An electron and a repulsive charge in a spherical cavity with a Robin wall: local-energy bounds

In effective atomic units, H = −½∇² + 1/r acts in the 3D continuum region r < 2, with ∂ψ/∂r = 0.25ψ at r = 2. Bound E, the lowest level with ℓ = 0, from both sides. Levels are counted within that sector.

Bounds, including intermediate ones, are rounded outwards (lower ones down, upper ones up). Gaps and shortfalls come from the printed numbers.

Since 1/r ≥ 0.5, and the lowest level without it is at least −0.2074, E ≥ 0.2926.

Put r = 2x and write the radial function as f(x). On 0 < x < 1,
  Hf = [−x f″ − 2f′ + 4f]/(8x).
The boundary condition is f′(1) = ½f(1). If f > 0 inside, E lies between the extremes of the local energy e = Hf/f (Barta). For e to stay finite, f needs f′(0) = 2f(0) (the cusp).

For f = a₀ + a₁x + a₂x² that means 2a₀ − a₁ = 0 and a₀ − a₁ − 3a₂ = 0, so f = 3 + 6x − x². Then e = (15 − 2x)/(12 + 24x − 4x²), which is least at x = 1 and greatest at x = 0, so 0.40625 ≤ E ≤ 1.25.

Degree 4 allows:
  f = 9 + 18x + 6x² − 4x³ − x⁴,
  f′ = 18 + 12x − 12x² − 4x³,
  f″ = 12 − 24x − 12x²,
  8x·Hf = 36x + 72x² + 4x³ − 4x⁴,
  e = (9 + 18x + x² − x³)/(18 + 36x + 12x² − 8x³ − 2x⁴).
Expand both polynomials in x^j(1 − x)^(4 − j):
j | numerator | denominator | ratio
0 | 9 | 18 | 0.5000
1 | 54 | 108 | 0.5000
2 | 109 | 228 | 0.4781
3 | 91 | 196 | 0.4643
4 | 27 | 56 | 0.4821
The denominators are positive, so f has no other zero and e is a weighted mean of the ratios. Rows 3 and 0, rounded outwards, prove 0.4642 ≤ E ≤ 0.5000. Subdivision sharpens that to 0.4741 ≤ E ≤ 0.5000, with e least near x = 0.73.

Degree 7 does better:
  f = 670 + 1340x + 467x² − 271x³ − 142x⁴ + 12x⁵ + 19x⁶ − 3x⁷,
  f′ = 1340 + 934x − 813x² − 568x³ + 60x⁴ + 114x⁵ − 21x⁶,
  f″ = 934 − 1626x − 1704x² + 240x³ + 570x⁴ − 126x⁵,
  8x·Hf = 2558x + 5120x² + 1756x³ − 928x⁴ − 750x⁵ + 244x⁶ − 12x⁷,
  e = (1279 + 2560x + 878x² − 464x³ − 375x⁴ + 122x⁵ − 6x⁶)/(2680 + 5360x + 1868x² − 1084x³ − 568x⁴ + 48x⁵ + 76x⁶ − 12x⁷).
Expand both polynomials in x^j(1 − x)^(7 − j):
j | numerator | denominator | ratio
0 | 1279 | 2680 | 0.477239
1 | 11513 | 24120 | 0.477322
2 | 43097 | 90308 | 0.477222
3 | 87091 | 182456 | 0.477326
4 | 102514 | 214776 | 0.477307
5 | 70252 | 147200 | 0.477255
6 | 25960 | 54392 | 0.477276
7 | 3994 | 8368 | 0.477294
Rows 2 and 3, rounded outwards, prove 0.477222 ≤ E ≤ 0.477327. Subdivision sharpens that to 0.477238 ≤ E ≤ 0.477295, with e least at x = 0.

The next level in the sector is Δ ≈ 3.27 higher. Polynomials fitted to flatten e about a numerical solution's energy, checked exactly, give:
degree | lower | upper | gap/Δ | seconds
4 | 0.473 | 0.484 | 0.0034 | 0.006
6 | 0.477250 | 0.477313 | 1.9e-5 | 0.01
8 | 0.47728422 | 0.47728444 | 6.7e-8 | 0.01

At E ≈ 0.4773 the eigenfunction's series begins 1 + 2x + 0.697x² − 0.404x³ − 0.214x⁴ + 0.0229x⁵, and f/670 begins 1 + 2x + 0.697x² − 0.404x³ − 0.212x⁴ + 0.0179x⁵. The printed f of degree 7 has ⟨r⟩ ≈ 1.608, against 1.608 for the eigenfunction (both uncertified). Its bounds are 1.7e-5 Δ apart, while its mean energy agrees with E to 1e-8 Δ. The comparison bound falls short of the best upper bound by 0.056 Δ (potential's minimum).

The sector's lowest level of H + g/r is concave in g, with slope ⟨1/r⟩. Local-energy bounds put it above 0.54347 at g = 0.1, above 0.41077 at g = −0.1 and below 0.47729 at g = 0. The two chords give 0.6618 ≤ ⟨1/r⟩ ≤ 0.6652.